Positive kernels for the spin-1 chain with Heisenberg couplings (1/r)(3/4)^(r − 1) and short-range biquadratic bonds

Each site n ∈ ℤ has a spin Sₙ of length 1 (ħ = 1), and

H = Σₙ Σᵣ J(r) Sₙ·Sₙ₊ᵣ + Σₙ [−0.5 (Sₙ·Sₙ₊₁)²],

with J(r) = (1/r)(3/4)^(r − 1) for every r ≥ 1. Bound the ground-state energy per site, e, with no cut-off on the range.

Bounds are rounded outwards (lower ones down, upper ones up), and each term of a lower bound, such as the self-energy, is rounded down. Gaps and percentages come from the printed numbers.

For a block of ℓ adjacent spins with total spin T, let Q(ℓ) = T² ≥ 0. Summed over positions, it holds each pair at distance r < ℓ with weight 2(ℓ − r), and each Sₙ² with weight ℓ. Since J = 1, 3/8, 3/16, 27/256, 81/1280, 81/2048, … is convex, the numbers a(ℓ) = [J(ℓ − 1) − 2J(ℓ) + J(ℓ + 1)]/2 are positive: a(4) = 51/2560, a(5) ≈ 0.00923, a(6) ≈ 0.00480, a(7) ≈ 0.00269, …. Per site, the sum of a(ℓ)Q(ℓ) over ℓ ≥ 4 is ½G(0) Sₙ² + Σᵣ G(r) Sₙ·Sₙ₊ᵣ, where G equals J for r ≥ 3 and continues inwards along a straight line, G(2) = 69/256, G(1) = 45/128 and G(0) = 111/256. G is called a positive kernel because this operator is nonnegative.

Taking that operator out of H leaves J − G = 83/128 at r = 1 and 27/256 at r = 2, the short-range terms, and the self-energy −(111/512) Sₙ² = −111/256. Apart from that constant, this is the sum of the translates of

K = (83/256) (S₁·S₂ + S₂·S₃) + (27/256) S₁·S₃ − (1/4) [(S₁·S₂)² + (S₂·S₃)²],

and so at least K's lowest level per site. The sectors of K begin at −321/256 ≈ −1.254 for total spin 0 (1 multiplet), −2.2983 for 1 (3), −0.71875 for 2 (2) and 65/256 ≈ 0.254 for 3 (1). So e ≥ −2.2983 − 0.4336 = −2.7319.

A matrix-product state of bond dimension 24, with blocks of over 49 spins bounded piecewise by Cauchy–Schwarz, gives e ≤ −2.474. It has ⟨Q(4)⟩ = 1.76, ⟨Q(5)⟩ = 2.20, ⟨Q(6)⟩ = 1.94, ⟨Q(7)⟩ = 2.28 and ⟨Q(12)⟩ = 2.23. Its Σ a(ℓ)⟨Q(ℓ)⟩ over 4 ≤ ℓ ≤ 49 is 0.081, which is 31% of the gap from −2.474 down to −2.7319.

Using only blocks with ℓ ≥ 6 gives G(0), …, G(4) ≈ 0.18193, 0.1582, 0.1345, 0.1107, 0.0870, so J − G ≈ 0.8418, 0.2405, 0.0768, 0.0185. Sharing each remaining term unevenly among its copies on five spins gives

K = 0.1 S₁·S₂ + 0.3209 S₂·S₃ + 0.3209 S₃·S₄ + 0.1 S₄·S₅ + 0.2405 S₂·S₄ + 0.0384 S₁·S₄ + 0.0384 S₂·S₅ + 0.0185 S₁·S₅ − 0.1 (S₁·S₂)² − 0.15 (S₂·S₃)² − 0.15 (S₃·S₄)² − 0.1 (S₄·S₅)².

The lowest sectors of K begin at −2.096 for total spin 0, −2.40663 for 1, −1.950 for 2 and −1.645 for 3. So e ≥ −2.4067 − 0.1820 (self-energy) − 0.0003 (rounding of the couplings) = −2.589.

Below, couplings that fit in a cluster are bounded by minimizing over density matrices with equal left and right marginals. The longer ones are each set to their least value, −2 J(r), or absorbed in a kernel that equals J at those distances. It is the straight line, or an optimized one that may hold any squares of weighted sums of 25 adjacent spins. A gap is the distance to −2.474 as a fraction of that bound's depth below the infinite-temperature energy of −2/3.

spins | ΣJ beyond the cluster | bond by bond | gap | straight line | gap | optimized | gap | its time
3 | 0.47 | −3.525 | 58% | −2.7319 | 14% | −2.699 | 12% | 0.1 s
4 | 0.29 | −3.410 | 52% | −2.7319 | 14% | −2.699 | 12% | 0.1 s
5 | 0.18 | −2.902 | 24% | −2.586 | 6.2% | −2.574 | 5.5% | 0.1 s
6 | 0.12 | −2.860 | 21% | −2.586 | 6.2% | −2.574 | 5.5% | 0.3 s
7 | 0.078 | −2.674 | 11% | −2.536 | 3.4% | −2.531 | 3.2% | 3 s

Altogether −2.531 ≤ e ≤ −2.474. The lower bound comes from the table's optimized entry for seven spins, by a separate certificate that is not printed. On seven spins the optimized kernel leaves a gap of 0.057, 3.5 times smaller than the 0.200 from bounding far bonds one by one. The kernels there, and the uncertified means of Sₙ·Sₙ₊ᵣ, are:

r | J | straight-line G | optimized G | mean with the optimized G | in the trial state
0 | – | 0.087 | 0.090 | – | –
1 | 1.0 | 0.078 | 0.086 | −1.312 | −1.286
2 | 0.38 | 0.069 | 0.079 | 0.665 | 0.629
3 | 0.19 | 0.060 | 0.070 | −0.619 | −0.520
4 | 0.11 | 0.052 | 0.059 | 0.533 | 0.399
5 | 0.063 | 0.043 | 0.047 | −0.619 | −0.355
6 | 0.040 | 0.034 | 0.036 | 0.665 | 0.302